Beyond T2 with three-electron density matrices: H₂CCHCHPH with C3–P at 2.9 Å, (6e, 6o)

The model geometry is planar Cs, with these bond lengths in Å: C1–C2 1.33; C2–C3 1.43; C3–P 1.68; C1–H1 1.08; C1–H2 1.08; C2–H3 1.08; C3–H4 1.08; P–H5 1.41. Angles: C3–C2–C1 124°, P–C3–C2 127°, H3–C2–C1 120°, H1–C1–C2 122°, H2–C1–C2 121°, H4–C3–C2 116°, H5–P–C3 97°. Dihedrals: P–C3–C2–C1 180°, C3–C2–C1–H1 180°, H5–P–C3–C2 0°. From there C3–P is set to 2.9 Å, the pieces moving rigidly. H is the Coulomb Hamiltonian of 6 electrons in the 6 natural orbitals of a ¹A′ CASSCF/6-31G solution, with 16 inner orbitals (15 a′, 1 a″) kept full. This finite model is defined by its integrals in double precision, and its lower bounds say nothing about the continuum.

Orbitals (Cs labels; main atomic weights):
1 (a″): π(C–C); C2 2p 49%, C1 2p 36%
2 (a′): σ(C3–P); P 3p 50%, C3 2p 38%
3 (a″): π(C3–P); P 3p 53%, C3 2p 33%
4 (a″): π*(C3–P); P 3p 47%, C3 2p 38%
5 (a′): σ*(C3–P); P 3p 50%, C3 2p 34%
6 (a″): π*(C–C); C2 2p 50%, C1 2p 35%

The determinant Φ with occupations |222000⟩ lies at −456.8312 hartree. E is H's lowest singlet eigenvalue, in millihartree (mEh) from there, and −E will be called the correlation energy. How much of the gap that the two-electron conditions leave do the four three-electron conditions close, and which of them matter?

Energy bounds are rounded outwards (lower ones down, upper ones up). The gaps and percentages that follow come from the printed numbers, except the last sentence's shares, which are rounded to add up to 100%.

⟨H⟩ is linear in the one- and two-electron density matrices (the moments), so its minimum under conditions that every state obeys is a lower bound, here certified in interval arithmetic. The minimizing moments are called the optimum. With annihilators a, occupations n = a†a and their total N, ⟨B†B⟩ ≥ 0 for any linear combination B of monomials aa (D), a†a† (Q) or a†a (G). For aaa (T1) or a†aa (T2), the three-electron terms cancel in ⟨B†B + BB†⟩ ≥ 0. The moments are spin-invariant, and obey the sum rules ⟨X(N − 6)⟩ = ⟨XS_z⟩ = 0 for X = 1 or a†a.

Full CI (95 ¹A′ functions) gives a state Ψ with the leading weights |222000⟩ 0.455, |220200⟩ 0.243, |211110⟩ 0.099, |202020⟩ 0.072, |200220⟩ 0.056, |121101⟩ 0.032. With such a weight, Φ may lie well above the Hartree–Fock determinant, which would make relative gaps look smaller. Ψ proves E ≤ −228.8374 and is numerically exact, so a lower bound's gap to that is its own slack. With two-electron moments alone:
conditions | E ≥ | gap | gap over −E | seconds
DQG | −238.68 | 9.8426 | 4.3% | 0.04
DQG+T1 | −231.56 | 2.7226 | 1.2% | 0.09
DQG+T1+T2 | −229.624 | 0.7866 | 0.34% | 0.4

T1 and T2 each ask only that a sum of two squares be positive. With three-electron moments as further unknowns, each square can be held positive alone: ⟨B†B⟩ ≥ 0 for B of type aaa (D3) and a†a†a† (Q3), which add up to T1, and a†aa (E3) and a†a†a (F3), which add up to T2. The sum rules, now also with X = a†a†aa, tie the 20 electron triples to the 15 pairs. The unknowns grow from 204 to 1,579, and the new conditions are matrices of these sizes, by spatial symmetry.
operators | a′ | a″
D3, Q3, spin 1/2 | 34 | 36
D3, Q3, spin 3/2 | 12 | 8
E3, F3, spin 1/2 | 104 | 112
E3, F3, spin 3/2 | 46 | 44

Each line below adds some of them to DQG+T1+T2. An eigenvalue is the least value of a condition's mean square over B with coefficients of norm 1, and the last column has those below −10⁻⁵ of the conditions left out, at the optimum found. That optimum is uncertified. Its three-electron moments do not enter ⟨H⟩ and need not be unique, so one violated inequality can sometimes be mended at no cost, even where the whole condition cannot.
added | E ≥ | gap over −E | share of the DQG+T1+T2 gap closed | seconds | eigenvalues
D3 and Q3 | −229.601 | 0.33% | 2.9% | 2.7 | E3 −0.0096, F3 −0.0089
E3 | −228.9608 | 0.054% | 84% | 5.1 | D3 −0.00010, Q3 −0.00040, F3 −0.00060
F3 | −228.9640 | 0.055% | 84% | 9.4 | D3 −0.00038, Q3 −0.00009, E3 −0.00069
E3 and F3 | −228.8790 | 0.018% | 95% | 5.3 | D3 −0.00002, Q3 −0.00003
all four | −228.8765 | 0.017% | 95% | 7.3 | –

With D3 and Q3, the optimum violates E3, for example on orbitals 1 [π(C–C)], 2 [σ(C3–P)], 3 [π(C3–P)], 4 [π*(C3–P)], 5 [σ*(C3–P)] and 6 [π*(C–C)]. Take B₁ = a†₆↓a₃↑a₁↑, B₂ = a†₅↓a₃↑a₂↑, B₃ = a†₁↓a₆↑a₃↑ and B₄ = a†₅↓a₅↑a₄↑.
rounded mean of | Ψ | optimum
B₁†B₁ = n₁↑n₃↑(1−n₆↓) = n₁↑n₃↑ − n₁↑n₃↑n₆↓ | 0.5783 | 0.5876
B₂†B₂ = n₂↑n₃↑(1−n₅↓) | 0.4844 | 0.4885
B₃†B₃ = (1−n₁↓)n₃↑n₆↑ | 0.0155 | 0.0158
B₄†B₄ = n₄↑n₅↑(1−n₅↓) | 0.0058 | 0.0049
B₁†B₂ = −n₃↑a†₁↑a†₅↓a₆↓a₂↑ | 0.0276 | 0.0276
B₁†B₃ = n₃↑a†₁↑a†₁↓a₆↓a₆↑ | −0.0894 | −0.0914
B₁†B₄ = a†₁↑a†₃↑a₆↓a†₅↓a₅↑a₄↑ = −a†₁↑a†₃↑a†₅↓a₆↓a₅↑a₄↑ | 0.0012 | 0.0015
B₂†B₃ = n₃↑a†₁↓a†₂↑a₆↑a₅↓ | −0.0219 | −0.0233
B₂†B₄ = (1−n₅↓)a†₂↑a†₃↑a₅↑a₄↑ | −0.0452 | −0.0384
B₃†B₄ = a†₃↑a†₆↑a₁↓a†₅↓a₅↑a₄↑ = a†₃↑a†₅↓a†₆↑a₅↑a₄↑a₁↓ | 0.0016 | −0.0011
For B = B₁ + B₂ + 7B₃ + 6B₄, the last column gives ⟨B†B⟩ = 0.5876 + 0.4885 + 49×0.0158 + 36×0.0049 + 2×0.0276 − 14×0.0914 + 12×0.0015 − 14×0.0233 − 12×0.0384 − 84×0.0011 = −0.0591, against 0.1344 in Ψ. T2 lets this pass, because the optimum's ⟨BB†⟩ is about 16, which makes up for it. Imposing this 4×4 block alone gains next to nothing.

The optima can be compared with Ψ. In this selection, n with no arrow counts both spins, and S is an orbital's spin.
rounded mean of | Ψ | all four | DQG+T1+T2 | DQG
n₁ | 1.903 | 1.903 | 1.902 | 1.893
n₂ | 1.611 | 1.611 | 1.613 | 1.646
n₃ | 1.233 | 1.234 | 1.253 | 1.265
n₄ | 0.768 | 0.767 | 0.748 | 0.722
n₅ | 0.390 | 0.389 | 0.388 | 0.372
n₆ | 0.096 | 0.096 | 0.096 | 0.102
a†₄↑a†₄↓a₃↓a₃↑ | −0.408 | −0.408 | −0.405 | −0.409
a†₅↑a†₅↓a₂↓a₂↑ | −0.321 | −0.321 | −0.320 | −0.341
a†₆↑a†₆↓a₁↓a₁↑ | −0.146 | −0.146 | −0.147 | −0.176
S₂·S₃ | −0.065 | −0.065 | −0.068 | −0.052
S₄·S₅ | −0.065 | −0.065 | −0.067 | −0.049

So −228.8765 ≤ E ≤ −228.8374. The three-electron conditions divide the gap by about 0.7866/0.0391 = 20, for 18 times the run time. What is left is the sum of the certificate's squares in Ψ. In the one found, before rounding, E3 holds 49%, F3 holds 45%, D3 holds 3% and Q3 holds 3%.